O(8) quantum rotors on the Shastry–Sutherland lattice

Each site of the infinite Shastry–Sutherland lattice (a square lattice with orthogonal diagonals in every second square) has a unit vector n with 8 components, whose squared angular momentum L² has levels l(l + 6). A site has 4 square bonds and 1 diagonal bond.
H = ½ Σ L_i² − (3/2) Σ_square n_i·n_j − ¾ Σ_diagonal n_i·n_j.
Bound the ground-state energy per site, e.

Bounds are rounded outwards (lower ones down, upper ones up). Gaps come from the printed bounds.

Write the coupling as −(27/8)n·γn, where the matrix γ has 2/9 on square bonds and 1/9 on diagonal bonds. Then −1 ≤ γ ≤ 1, and dropping L² gives e ≥ −27/8. Next give each bond the share |γ_ij| of its ends' kinetic energy. Its ground state is rotation invariant, and there it is |γ_ij| times the pendulum L² − (27/4) cos θ, with cos θ = n_i·n_j, which is tridiagonal on the zonal harmonics C_l, since cos θ C_l = ((l + 6)C_(l+1) + l C_(l−1))/(2l + 6). Its off-diagonal entries are negative, so putting any positive numbers in place of the C_l bounds it by the least ratio of a row's value to its C_l. Successive ratios C_l/C_(l−1) = 0.116, 0.0825, 0.0743, 1, 1, … give at least −0.783. The shares add up to ½ per site, so e ≥ −0.392.

Completing a square gives L_i² ≥ div F_i − F_i² for any tangent field F_i. For a matrix B = b(γ), let F_i be the part of (Bn)_i tangent to the sphere, and s = n_i·(Bn)_i. Then L_i² ≥ 7(B_ii − s) + s² − (Bn)_i², and s² − 7s ≥ −49/4. What is left of H is a quadratic form in unit vectors, which its extreme eigenvalue bounds, so
e ≥ (7/2) tr b − 49/8 − ½ max(b² + (27/4)γ),
with the trace taken per site and the maximum over −1 ≤ γ ≤ 1. Closed walks, with steps u = 2/9 and v = 1/9, give tr γ² = 4u² + v² = 17/81, tr γ³ = 6u²v = 8/243, tr γ⁴ = 36u⁴ + 16u²v² + v⁴ = 641/6561, tr γ⁵ = 120u⁴v + 20u²v³ ≈ 0.0339 and tr γ⁶ = 400u⁶ + 360u⁴v² + 36u²v⁴ + v⁶ ≈ 0.0593, while tr γ = 0.
b = 3.721 − 0.907γ has tr b = 3.721 and b² + (27/4)γ = 13.845841 + 0.000106γ + 0.822649γ² ≤ 14.6686, so e ≥ −0.436.
b = 3.617 − 0.949γ − 0.149γ² has tr b ≈ 3.58573 and b² + (27/4)γ = 13.082689 − 0.115066γ − 0.177265γ² + 0.282802γ³ + 0.022201γ⁴ ≤ 13.0965, so e ≥ −0.124.
b = 3.599 − 0.939γ − 0.135γ² − 0.035γ³ has tr b ≈ 3.56951 and b² + (27/4)γ = 12.952801 − 0.008922γ − 0.090009γ² + 0.0016γ³ + 0.083955γ⁴ + 0.00945γ⁵ + 0.001225γ⁶ ≤ 12.9531, so e ≥ −0.109.
The spherical model's b = √(12.87 − (27/4)γ) has tr b ≥ 3.5592 by Gauss quadrature, so e ≥ −0.103.

From above, independent rotors with |ψ|² = exp(κ cos θ) have ⟨cos θ⟩ = m(κ) = I₄(κ)/I₃(κ) and energy (7/8)κm − (27/8)m². No κ that was tried goes below 0. Let h = (27/4)γn. The Jastrow state |ψ|² = exp(½β Σ n·h) has, by parts, the energy ((7/8)β − ½)⟨n·h⟩. Take β = 0.27. Given the neighbours, n·h has the mean |h|m(β|h|). As m(x)/x falls, |h| ≤ 27/4, and ⟨h²⟩ ≥ 153/16 by Griffiths' inequality, ⟨n·h⟩ ≥ (17/12)m(1.8225) ≥ 0.3101, and e ≤ −0.081. Let |ψ|² be the distribution of the directions of Gaussian vectors, each component with covariance R = (27/4 + 8.7 − (27/4)γ)^(−1/2). Their correlation ρ ≥ 0.0527 and 0.0328 across bonds gives ⟨n_i·n_j⟩ = (1225π/4096)ρ ₂F₁(½, ½; 5; ρ²) ≥ 0.0495 and 0.0308. The kinetic energy is ⅛ of the Fisher information under rotations, which forgetting the lengths can't raise. So it is at most 7(R_ii (R⁻¹)_ii − 1) ≤ 0.0818, and e ≤ 0.0818 − 3 × 0.0495 − 3/8 × 0.0308 ≤ −0.078.

The table collects the lower bounds, by the degree of b. Gaps to −0.081 are relative to the best trial state's |e|, 0.081.
method | e ≥ | gap | seconds
single bonds | −0.392 | 384% | –
degree 1 | −0.436 | 438% | 0.01
degree 2 | −0.124 | 53% | 0.008
degree 3 | −0.109 | 35% | 0.01
degree 5 | −0.103 | 27% | 0.03
degree 8 | −0.103 | 27% | 0.03
square root | −0.103 | 27% | 0.2
So −0.103 ≤ e ≤ −0.081. Second-order perturbation theory gives −(2 × 9/4 + 1/2 × 9/16)/56 ≈ −0.085, which isn't excluded. Spin waves give −27/8 + 7/2 × 2.501 ≈ 5.38, above a trial state.

With N components, the coupling scaled as N(N − 1), and the better lower bound's gap relative to the size of the upper bound:
N | factor | e ≥ (bonds) | e ≥ (square root) | e ≤ | state | gap
2 | 1/28 | −0.01423 | −0.00675 | −0.00296 | Jastrow | 128%
3 | 3/28 | −0.0424 | −0.0148 | −0.0088 | Jastrow | 68%
5 | 5/14 | −0.1413 | −0.0404 | −0.0293 | Jastrow | 38%
9 | 9/7 | −0.5042 | −0.1299 | −0.1051 | Jastrow | 24%
16 | 30/7 | −1.677 | −0.410 | −0.358 | Gaussian | 15%
32 | 124/7 | −6.894 | −1.634 | −1.530 | Gaussian | 6.8%